Casimir inequalities for the spin-(1, 3/2, 1) Heisenberg branched chain

Each cell n ∈ ℤ has spins aₙ, bₙ and cₙ of lengths 1, 3/2 and 1 (ħ = 1), and

H = Σₙ [4 (aₙ·cₙ + cₙ·aₙ₊₁) + aₙ·bₙ].

Bound the ground-state energy per cell, e, in exact rationals by adding angular momenta.

Bounds and percentage ranges are rounded outwards (lower ends down, upper ends up), but a fraction's decimal after ≈ is rounded to the nearest. The gap and percentages come from the printed bounds.

Averaged over n, let x = ⟨aₙ·cₙ + cₙ·aₙ₊₁⟩/2 and y = ⟨aₙ·bₙ⟩, so that e = 8x + y. A block here is two groups of spins, with one coupling inside each and one between them. The pairs in a group of total length A add up to [A(A + 1) − Σs(s + 1)]/2, and groups of lengths A ≥ B have a scalar product in [−B(A + 1), AB]. A block's lowest level, averaged over its images under the lattice's symmetries, is a linear inequality on the means, and a linear program combines these.

Single bonds give x ≥ −2 and y ≥ −5/2, so e ≥ −16 − 5/2 = −37/2 = −18.5.

Blocks of three spins:
- c₁·(a₁ + a₂) ≥ −1×(2 + 1), so x ≥ −3/2 (the last optimum had −2).
- a₁·(b₁ + c₁) ≥ −1×(5/2 + 1), so x + y ≥ −7/2 (was −9/2).
Then e = 7x + (x + y) ≥ −21/2 − 7/2 = −14. An optimal point is x = −3/2, y = −2.

Blocks of four spins:
- a₂·(c₁ + b₂ + c₂) ≥ −1×(7/2 + 1), so 2x + y ≥ −9/2 (was −5).
Then e = 6x + (2x + y) ≥ −9 − 9/2 = −27/2 = −13.5. An optimal point is x = −3/2, y = −3/2. Such blocks of five or six gain nothing in x and y alone.

All two-group blocks of up to six among seven consecutive spins (ordered a₁, b₁, c₁, a₂, …), with 13 unknowns, stay at −27/2.

From above, take products of blocks in which two groups at full length are coupled to their least total spin. The projection theorem gives the moments, and a bond between blocks has their product. Periods of 1, 2 and 3 cells were searched.
- Single spins, repeated every cell: point a₁ up and b₁, c₁ down. Then x = −1 and y = −3/2, so e ≤ −19/2 = −9.5.
- Pairs: nothing lower was found.
- Up to five spins, repeated every three cells: couple a₁ + a₂ (spin 2) with c₁ to total spin 1, pointing up, so that, for example, ⟨a₁·c₁⟩ = −3/2, ⟨aᶻ₁⟩ = 3/4 and ⟨cᶻ₁⟩ = −1/2; couple c₂ + b₃ + c₃ (spin 7/2) with a₃ to total spin 5/2, pointing down, so that, for example, ⟨a₃·b₃⟩ = −27/14, ⟨c₂·a₃⟩ = −9/7, ⟨bᶻ₃⟩ = −135/98, ⟨cᶻ₂⟩ = −45/49 and ⟨aᶻ₃⟩ = 5/7; point b₁, b₂ down. Then x = (−2×3/2 − 2×9/7 − 2×135/196)/6 = −227/196 and y = (−2×9/8 − 27/14)/3 = −39/28, so e ≤ −2089/196 ≈ −10.6582.

Numerically, locally translation-invariant density matrices on 7 spins certify e ≥ −12.378 (2 s for the best cluster tried), and a matrix-product state of bond dimension 32 certifies e ≤ −12.258 (0.7 s). The gap between the rational bounds −27/2 and −2089/196 is 2.84, about 23% of |e| ≈ 12.258. By the numerical bounds, the rational lower bound's own error is 39 to 44% of that gap.

The matrix-product state has x = −1.3527 and y = −1.4365 (uncertified). Its excess over −27/2 is the sum of each inequality's slack times its multiplier:

inequality | slack | multiplier | product
x ≥ −3/2 | 0.1473 | 6 | 0.8838
2x + y ≥ −9/2 | 0.3581 | 1 | 0.3581

These products, from the rounded means, add up to 1.2419.

With coupling J on the y bonds, e = 8x + Jy. The inequalities above give:

J | optimal x, y | e ≥
0 to 4 | −3/2, −3/2 | −12 − (3/2)J
4 to 16 | −1, −5/2 | −8 − (5/2)J